Low levels of a sum of two powers in four dimensions, bounded by tangent power laws

In the continuum in four dimensions, H = −∇² + V(r) (ħ = 1, mass ½), with V(r) = r^(1/3) − 1/r. A level (n,ℓ) has n radial nodes and angular momentum ℓ. Bound (0,0), (0,1), (1,0), (1,1), (2,0), (1,2), (0,4), (2,1) and (3,0), with errors relative to each level's kinetic energy.

Bounds are rounded outwards (lower ones down, upper ones up). Errors and gaps come from the printed numbers.

Here V′ = 1/r² + 1/(3r^(2/3)) is positive, and V″ = −2/r³ − 2/(9r^(5/3)). If V is a convex function of h(r), each tangent c + a h lies below V and bounds every level from below, by min–max. Concavity gives upper bounds. Any contact radius t is valid. The tables round the best t, and give the tangent's a and c, the level in the potential a h, and the bound that results. Errors are measured from the middle of the node count's intervals, in the last table.

For h = −1/r, rV″ + 2V′ = 4/(9r^(2/3)) is positive, so V is convex in h. Then a = 1 + t^(4/3)/3 and c = 4t^(1/3)/3. The Coulomb levels give E ≥ c − 0.25a²/N², with N = n + ℓ + 1.5. This is best where t³V′ = t + t^(7/3)/3 equals 2N².
level | N | t | a | c | level of a h | lower | error
(0,0) | 1.5 | 2.3 | 2.012 | 1.7600 | −0.4498 | 1.310 | 18%
(0,1) | 2.5 | 4 | 3.1165 | 2.1165 | −0.3885 | 1.728 | 15%
(1,0) | 2.5 | 4 | 3.1165 | 2.1165 | −0.3885 | 1.728 | 40%
(1,1) | 3.5 | 5.6 | 4.315 | 2.3677 | −0.3800 | 1.987 | 34%
(2,0) | 3.5 | 5.6 | 4.315 | 2.3677 | −0.3800 | 1.987 | 52%
(1,2) | 4.5 | 7.2 | 5.634 | 2.5746 | −0.3919 | 2.182 | 28%
(0,4) | 5.5 | 8.7 | 6.9645 | 2.7423 | −0.4009 | 2.341 | 8.4%
(2,1) | 4.5 | 7.2 | 5.634 | 2.5746 | −0.3919 | 2.182 | 45%
(3,0) | 4.5 | 7.2 | 5.634 | 2.5746 | −0.3919 | 2.182 | 60%

For h = r², rV″ − V′ = −3/r² − 5/(9r^(2/3)) is negative, so V is concave in h. Then a = (3/t³ + 1/t^(5/3))/6 and c = 5t^(1/3)/6 − 1.5/t. The oscillator gives E ≤ c + M√a, with M = 4n + 2ℓ + 4. This is best where t³V′ = t + t^(7/3)/3 equals 0.5M².
level | M | t | a | c | level of a h | upper | error
(0,0) | 4 | 3.2 | 0.03924 | 0.7593 | 0.7924 | 1.552 | 35%
(0,1) | 6 | 4.8 | 0.016724 | 1.0932 | 0.7759 | 1.870 | 21%
(1,0) | 8 | 6.4 | 0.00946202 | 1.312821 | 0.778183 | 2.092 | 47%
(1,1) | 10 | 8 | 0.006185 | 1.4792 | 0.7864 | 2.266 | 35%
(2,0) | 12 | 9.4 | 0.004583 | 1.5991 | 0.8124 | 2.412 | 48%
(1,2) | 12 | 9.4 | 0.004583 | 1.5991 | 0.8124 | 2.412 | 28%
(0,4) | 12 | 9.4 | 0.004583 | 1.5991 | 0.8124 | 2.412 | 9.2%
(2,1) | 14 | 10.9 | 0.003496 | 1.7101 | 0.8278 | 2.538 | 39%
(3,0) | 16 | 12.3 | 0.0028117 | 1.8017 | 0.8484 | 2.651 | 48%

For h = √r, rV″ + V′/2 = −1.5/r² − 1/(18r^(2/3)) is negative, so V is concave in h. Then a = 2/t^(3/2) + 2/(3t^(1/6)) and c = t^(1/3)/3 − 3/t. By scaling, E ≤ c + ε a^(4/5), where ε is a node-count bound for −∇² + √r.
level | ε | t | a | c | level of a h | upper | error
(0,0) | 2.0863 | 2.8 | 0.98841 | −0.6016 | 2.0669 | 1.466 | 16%
(0,1) | 2.4886 | 4.5 | 0.72836 | −0.1163 | 1.9312 | 1.815 | 7.2%
(1,0) | 2.7078 | 5.6 | 0.65120 | 0.0562 | 1.9213 | 1.978 | 20%
(1,1) | 2.9915 | 7.1 | 0.58659 | 0.2181 | 1.9523 | 2.171 | 12%
(2,0) | 3.1708 | 8.1 | 0.55719 | 0.2991 | 1.9860 | 2.286 | 18%
(1,2) | 3.2421 | 8.6 | 0.54506 | 0.3341 | 1.9952 | 2.330 | 7.9%
(0,4) | 3.3304 | 9.1 | 0.534247 | 0.36625 | 2.01693 | 2.3832 | 2.1%
(2,1) | 3.3964 | 9.5 | 0.52640 | 0.3902 | 2.0327 | 2.423 | 12%
(3,0) | 3.5509 | 10.6 | 0.50776 | 0.4492 | 2.0647 | 2.514 | 16%

A validated node count gives the true levels. They are shown with the gap between the best bounds above, the uncertified kinetic energy and mean radius, and the local power 1 + rV″/V′ there:
level | E between | envelope gap | ⟨T⟩ | ⟨r⟩ | power
(0,0) | 1.3919 and 1.3920 | 34% | 0.453 | 2.83 | −0.24
(0,1) | 1.7861 and 1.7862 | 22% | 0.398 | 4.58 | −0.04
(1,0) | 1.8962 and 1.8963 | 60% | 0.418 | 5.67 | 0.03
(1,1) | 2.1241 and 2.1242 | 45% | 0.406 | 7.31 | 0.10
(2,0) | 2.2088 and 2.2089 | 71% | 0.423 | 8.37 | 0.13
(1,2) | 2.2977 and 2.2978 | 36% | 0.408 | 8.85 | 0.15
(0,4) | 2.37489 and 2.37490 | 10% | 0.405 | 9.24 | 0.15
(2,1) | 2.3721 and 2.3722 | 57% | 0.420 | 9.93 | 0.17
(3,0) | 2.4423 and 2.4424 | 76% | 0.435 | 11.0 | 0.19

Of the eight steps between these levels in order of energy, the envelopes prove (0,0) < (0,1) and (1,0) < (1,1).